Local energies of the XZ chain in a field

Each site n ∈ ℤ has a spin ½, with Pauli matrices Xₙ, Yₙ, Zₙ, and

H = Σₙ [−XₙXₙ₊₁ + 0.75 ZₙZₙ₊₁ − 1.5 Zₙ].

Bound the ground-state energy per site, e, by Barta's inequality with Jastrow functions.

Bounds are rounded outwards (lower ones down, upper ones and ⟨H⟩ up), but a fraction's decimal after ≈ is rounded to the nearest. Gaps come from the printed bounds.

No off-diagonal element in the z basis is positive. The ground state is then nonnegative, so for any ψ > 0, e is an average of the local energy Hψ/ψ per site over configurations, and at least its minimum.

For ψ = 1 the local energy is −1.75 on the repeated pattern ↑, 1.25 on ↓, −0.75 on ↑↓↓ and −1 on ↑↑↓↓, and a search of all patterns finds nothing lower than −1.75.

For ψ = Πₙ u^((1/2) Zₙ) v^((1/2) ZₙZₙ₊₁), lowering Zₙ and lowering Zₙ₊₁ multiplies ψ by u⁻² v^(−Zₙ₋₁ − Zₙ₊₂); lowering Zₙ and raising Zₙ₊₁, by v^(−Zₙ₋₁ + Zₙ₊₂) (with the values before the move).

pattern | local energy | at u = 3/2, v = 4/5
↑ | −0.75 − u⁻²v⁻² | −1.4444
↓ | 2.25 − u²v⁻² | −1.2656
↑↓ | −0.75 − v² | −1.3900
↑↑↓ | −17/12 − (1/3)u⁻²v² | −1.5115
↑↑↑↓ | −1.25 − 0.5u⁻² | −1.4722

Each piece of the local energy depends on at most four consecutive spins, so a configuration is a path through overlapping words, and the lowest is a cycle. The table shows a few, including the lowest from a search of them all, the pattern ↑↑↓, so e ≥ −4081/2700 ≈ −1.5115.

A matrix-product state of bond dimension 32 gives e ≤ −1.3776. Each row below optimizes one factor for every product of z components of its type. The factors printed above were simplified, so a row of the same type can do better. A gap is the distance to −1.3776 as a fraction of |e| ≈ 1.3776.

products | factors | e ≥ | gap | some lowest patterns | ⟨H⟩ in ψ | time
one site | 1 | −1.75 | 27% | ↑, ↑↓ | −0.99999 | 0.01 s
pairs, distance ≤ 1 | 2 | −1.506 | 9.3% | ↑, ↓, ↑↑↓ | −1.349 | 0.02 s
pairs, distance ≤ 2 | 3 | −1.485 | 7.8% | ↑, ↓, ↑↑↓ | −1.348 | 0.01 s
pairs, distance ≤ 3 | 4 | −1.451 | 5.3% | ↑↑↓, ↑↑↑↓, ↑↑↓↑↓ | −1.365 | 0.02 s
pairs, distance ≤ 4 | 5 | −1.450 | 5.3% | ↑↑↑↓, ↑↑↓↑↓, ↑↑↑↓↑↑↓ | −1.362 | 0.02 s
pairs, distance ≤ 5 | 6 | −1.450 | 5.3% | ↑↑↓, ↑↑↑↓, ↑↑↓↑↓ | −1.361 | 0.06 s
pairs, distance ≤ 6 | 7 | −1.450 | 5.3% | ↑↑↓, ↑↑↑↓, ↑↑↓↑↓ | not computed | 0.2 s
degree ≤ 4, distance ≤ 4 | 15 | −1.395 | 1.3% | ↑, ↓, ↑↑↓ | −1.37691 | 0.1 s
degree ≤ 4, distance ≤ 5 | 26 | −1.392 | 1.0% | ↑, ↑↑↓, ↑↓↓ | −1.3763 | 0.4 s

So local energies and that state give −1.392 ≤ e ≤ −1.3776. The lower bound comes from the optimized factors of the row “degree ≤ 4, distance ≤ 5”, by a separate certificate that is not printed. For comparison, locally translation-invariant density matrices on seven spins give e ≥ −1.3837 (0.4 s), a gap of 0.0061, which is 2.4 times narrower than the 0.0144 of local energies. Altogether, with those density matrices, −1.3837 ≤ e ≤ −1.3776.